Bose–Bose mixture on the zigzag chain at filling 1/2 + 1/2

Each site of the infinite zigzag chain (short bonds join i to i + 1, and long bonds i to i + 2) holds any number of bosons a and b, with n = n_a + n_b. A site has 2 short bonds and 2 long bonds.
H = −Σ_short K_ij − 0.1 Σ_long K_ij + Σ u_i, with K_ij = a_i†a_j + ¼b_i†b_j + h.c. and u = ¾n_a(n_a − 1) + (3/2)n_b(n_b − 1) − ¾n_a n_b.
Bound e, the lowest energy per site at mean density ⟨n_a⟩ = 1/2 and ⟨n_b⟩ = 1/2.

Bounds and percentage ranges are rounded outwards (lower ends down, upper ends up), and the tail's coefficients down. Gaps and other percentages come from the printed numbers.

Anderson's bound writes H as a sum of overlapping cluster Hamiltonians h, each at least its lowest level. A chemical potential handles the density: replacing u by v = u + 2n_a + 0.6n_b shifts e by 1.3. Each h conserves N = Σ n, so small N can be diagonalized (levels at or near the minimum are rounded down, to certified floors). For the tail of large N, h is bounded by a sum of one-site floors, since K_ij ≤ κ_i + κ_j with κ = n_a + ¼n_b, and minimizing over the composition gives u ≥ (21/64)n² − ¾n_a − (3/2)n_b. Of the coefficients of n_a and n_b, the lower is used for n.
A short bond has h = −K₁₂ + (5/11)(v₁ + v₂). On |a, b⟩, |ab, 0⟩ (symmetrized) it is [13/11, −5/4; −5/4, 37/44]. For N = 0…5 the lowest levels, with their (N_a, N_b), are 0, −0.091 (1, 0), −0.2503 (1, 1), −0.205 (2, 1), −0.175 (2, 2), 0.029 (3, 2), and none is below 0.563 from there to N = 8. For whole n the floor is (105/704)n² − (29/44)n ≥ 0.7n − 3.0668 on each end, so h ≥ 0.7N − 6.1336, which is at least 0.1664 from N = 9 on.
A long bond has 0.1 times the h of a short bond.
So e ≥ −1.3 − 0.2503 − 0.0251 ≥ −1.576.

Trial states bound e from above. The best Gutzwiller product of one-site states that was found has probabilities P(0), P(1), … ≈ 0.327, 0.402, 0.220, 0.046, 0.005, <0.001, … with |⟨a⟩| = 0.69 and |⟨b⟩| = 0.58. From its unrounded amplitudes, on-site energy −0.0776 and hopping −1.2469 give e ≤ −1.324. Products of clusters of 2 sites, holding 1/2 of the short bonds, give −1.340. Matrix-product states of bond dimension 2, 4 and 8 give −1.360, −1.377 and −1.381.

In the table, a cluster's bonds first have equal weights within a class, each with its share of its ends. Then each u, n_a, n_b and bond gets its own weight. The chemical potential is optimized for every entry. Sectors up to the listed N are certified one by one, on symmetric states, which hold the lowest level by Perron–Frobenius. Gaps from the reweighted bounds to −1.381 are relative to T = 1.27, the size of the hopping energy in the matrix-product state.
clusters | sites | N ≤ | states in the largest sector | e ≥ (equal) | e ≥ (reweighted) | gap | seconds
bonds | 2, 2 | 18 | 50 | −1.576 | −1.576 | 15% | 1
pairs of adjacent bonds of one class | 3, 3 | 14 | 656 | −1.466 | −1.464 | 6.5% | 6
triangles | 3 | 14 | 656 | −1.464 | −1.463 | 6.5% | 3

Once averaged over the lattice's symmetries, a state has the same ⟨n⟩, ⟨u⟩ and ⟨K⟩ throughout each class, and reweighting exploits that. The optimum of the equally weighted triangles has these uncertified averages:
part | averages | its best share of the class's u or K
α: 2 sites of degree 2 | ⟨n⟩ = 0.99, ⟨u⟩ = −0.158 | 0.46
β: 1 site of degree 2 | ⟨n⟩ = 1.01, ⟨u⟩ = −0.146 | 0.54
2 short bonds α–β | ⟨K⟩ = 1.19 | 1.00
1 long bond α–α | ⟨K⟩ = 1.16 | 1.00
After reweighting, ⟨u⟩ = −0.152 on sites, ⟨K⟩ = 1.19 on short bonds and ⟨K⟩ = 1.18 on long bonds. Leaving the weights of n or of u unoptimized gives −1.464 or −1.464. With all weights free, also making equivalent sites agree on every P(n) up to n = 4 gives −1.462. At the reweighted optimum (−1.463) the 3-site cluster has N = 2 and 4 with weights 0.50 and 0.50, and P(n) ≈ 0.331, 0.378, 0.252, 0.038, 0.001, <0.001, … on a site of degree 2, against 0.320, 0.404, 0.234, 0.040, 0.002, <0.001, … in the matrix-product state. Thus −1.462 ≤ e ≤ −1.381, and the Gutzwiller bound is too high by 4.4% to 11% of T.

With the hopping scaled by s, using reweighted triangles:
s | e ≥ | Gutzwiller e ≤
1/4 | −0.529 | −0.459
1/2 | −0.821 | −0.722
3/4 | −1.138 | −1.017
5/4 | −1.792 | −1.639
3/2 | −2.125 | −1.959
2 | −2.795 | −2.610
As e is concave in s, the true hopping energy at s = 1 is at least (−2.795 + 1.381)/1 = −1.414 and at most (−1.381 + 0.529)/0.75 = −1.136.